Delsarte–Yudin and Cohn–Woo three-point bounds for 20 axes on ℝP³ with the Yukawa repulsion exp(−5r)/r

N = 20 undirected axes in ℝ⁴ act as classical particles. Two at an angle θ have the distance r = sin θ. (As unit quaternions they are orientations of a rigid body, and θ is half the rotation angle.) The energy E sums exp(−5r)/r over all 190 pairs, and E₀ is its minimum.

Bounds are rounded outwards (lower ones down, upper ones up). The percentages that pairs and triples leave or close come from the printed bounds.

Write exp(−5r)/r as f(t), with t = cos²θ. The zonal polynomials of ℝP³ are P₁ = (4t − 1)/3, P₂ = (16t² − 12t + 1)/5, P₃ = (64t³ − 80t² + 24t − 1)/7, P₄ = (256t⁴ − 448t³ + 240t² − 40t + 1)/9, … By the addition theorem, each structure factor S_k = 1 + (1/10) Σ_pairs P_k(t) is a sum of squares. For h = Σ c_k P_k,
E = 200 c₀ − 10 h(1) + Σ_pairs (f − h) + 10 Σ_(k≥1) c_k S_k,
so E₀ ≥ 200 c₀ − 10 h(1) if h ≤ f and c₁, c₂, … ≥ 0.

Where should h touch f? The uniform moments are ⟨t^j⟩ = 1/4, 1/8, 5/64, … If S₁ to S_m vanished, a particle's 19 partners would have Σ t^j = 20⟨t^j⟩ − 1 = 4, 3/2, 9/16, … up to j = m. Rule m, the Gauss or Radau quadrature for these sums, puts w partners at each root t of a polynomial. As f's derivatives are nonnegative, its Hermite interpolant there is an h ≤ f. Each has c_k ≥ 0, and proves E₀ ≥ 10 Σ w f. The last column is the rule's own 1 + Σ w P_(m+1)(t), which no real configuration can make negative. All entries are calculated from the unrounded t and w.
m | polynomial | t (w) | f(t) | lower bound | S_(m+1)
1 | 19t − 4 | 4/19 (19) | 0.01324 | 2.515 | −2.1
2 | t(8t − 3) | 0 (8.33), 3/8 (10.67) | 0.006738, 0.02429 | 3.1520 | 0
The rule for m = 3 is the same. Rule 2 has S₄ = 3.3, S₅ = −0.45, S₆ = 0.96, S₇ = 1.3, S₈ = 1.7. Imposing S_k ≥ 0 up to k = 14 gives 3.1695.

For an explicit h of degree 2, round the nodes to 0, 0.4, 0.4 (doubled where h is tangent). Calculated unrounded and shown to 6 decimals, f's divided differences are
order 0: 0.006738, 0.026848, 0.026848
order 1: 0.050275, 0.109024
order 2: 0.146874
h = 0.006738 + 0.050275t + 0.146874t(t − 0.4)
= 0.006738 − 0.008475t + 0.146874t²
= 0.022978 + 0.07626 P₁ + 0.045898 P₂.
Here f − h = t(t − 0.4)² f⁽³⁾(ξ)/6 ≥ 0, h(1) = 0.14514 and E₀ ≥ 3.144.

Could real particles follow rule 2? Call its shells A, B. The polynomials ℓ_a = Σ ℓ_ak P_k that are 1 on shell a and 0 on the others are 0.3333 − 2 P₁, 0.6667 + 2 P₁. Sums of their products would be uniform averages, so a pair in shell c, at t, would carry 20 Σ ℓ_ak ℓ_bk P_k(t)/n_k − ℓ_a(1)δ_bc − ℓ_b(1)δ_ac triangles with the other sides a and b, where n_k = 1, 9 counts harmonics. The table uses the unrounded t and ℓ.
ab on c | Gram determinant (best signs) | count
AA on A | 1 | 2.593
AB on A | 0.625 | 4.741
BB on A | 0.25 | 5.926
AA on B | 0.625 | 3.704
AB on B | 0.25 | 4.63
BB on B | 0.334 | 5.037
The counts aren't all integers.

For three distinct particles x, y, z let u = x·y, v = x·z, p = y·z − uv and q = (1 − u²)(1 − v²). The zonal polynomials of the azimuths about x become Q₀ = 1, Q₁ = p, Q₂ = (3p² − q)/2, Q₃ = (5p³ − 3pq)/2, Q₄ = (35p⁴ − 30p²q + 3q²)/8, Q₅ = (63p⁵ − 70p³q + 15pq²)/8, … Averaged over triples, for i, j of the parity of k, M_k[i, j] = 18⟨u^i v^j Q_k⟩ + ⟨u^(i+j) (1 − u²)^k⟩ is positive semidefinite, by the same addition theorem, and the Gram determinant requires q ≥ p². A semidefinite program adds this up to total degree D, and interval arithmetic verifies its bound.
D | moments | nearest shells t (w) with w > 0.06, uncertified | lower bound | seconds
8 | 14 | 0.01 (8.7), 0.38 (10.3) | no gain | 0.2
12 | 33 | 0.01 (8.7), 0.38 (10.3) | no gain | 0.3
16 | 63 | 0 (3), 0.02 (6), 0.39 (9.9) | 3.1828 | 0.7
20 | 107 | 0.0002 (4.4), 0.03 (4.2), 0.09 (0.6), 0.36 (0.6), 0.39 (9.2) | 3.1879 | 5.1
24 | 168 | 0.0009 (4.6), 0.02 (3.1), 0.07 (1.5), 0.32 (0.3), 0.39 (9.5) | 3.1885 | 34

The best of 1000 numerical descents has, numerically, 4 kinds of site (12 + 4 + 3 + 1). Its pairs lie at t = 0 (×22), 0.001 (×24), 0.013 (×24), 0.015 (×6), 0.101 (×6), 1/9 (×6), 0.219 (×12), 0.315 (×6), 1/3 (×12), 0.341 (×12), 0.425 (×24), 0.427 (×24), 0.440 (×12), where f = 0.006738, 0.006757, 0.007000, 0.007041, 0.009206, 0.009512, 0.01364, 0.01930, 0.02066, 0.02129, 0.02971, 0.02995, 0.03164 (at the unrounded t). Its verified energy gives 3.1885 ≤ E₀ ≤ 3.2272. Pairs alone leave 1.8% of the upper bound. Triples close 0% of that at D = 8, 0% at D = 12, 23.1% at D = 16, 31.9% at D = 20 and 32.9% at D = 24, leaving 1.2%.

At D = 16 the gain over pairs (uncertified) falls to 79% without q ≥ p², 69% without M₁, 93% without M₂, 90% without M₃ and 33% without M₄. It stays above 95% without any one of M₀ and M₅. These tests don't cover the other constraints. At D = 24, S₁ to S₆ are 0, 0, 0.19, 2.8, 0.29, 0.39 in the relaxed optimum (where 0 means under 10⁻⁴) and 0.00079, 0.017, 0.25, 2.7, 0.24, 0.78 in the trial. No pair's slack can exceed the gap, so interval bounds on it show that a ground state has every r ≥ 0.25.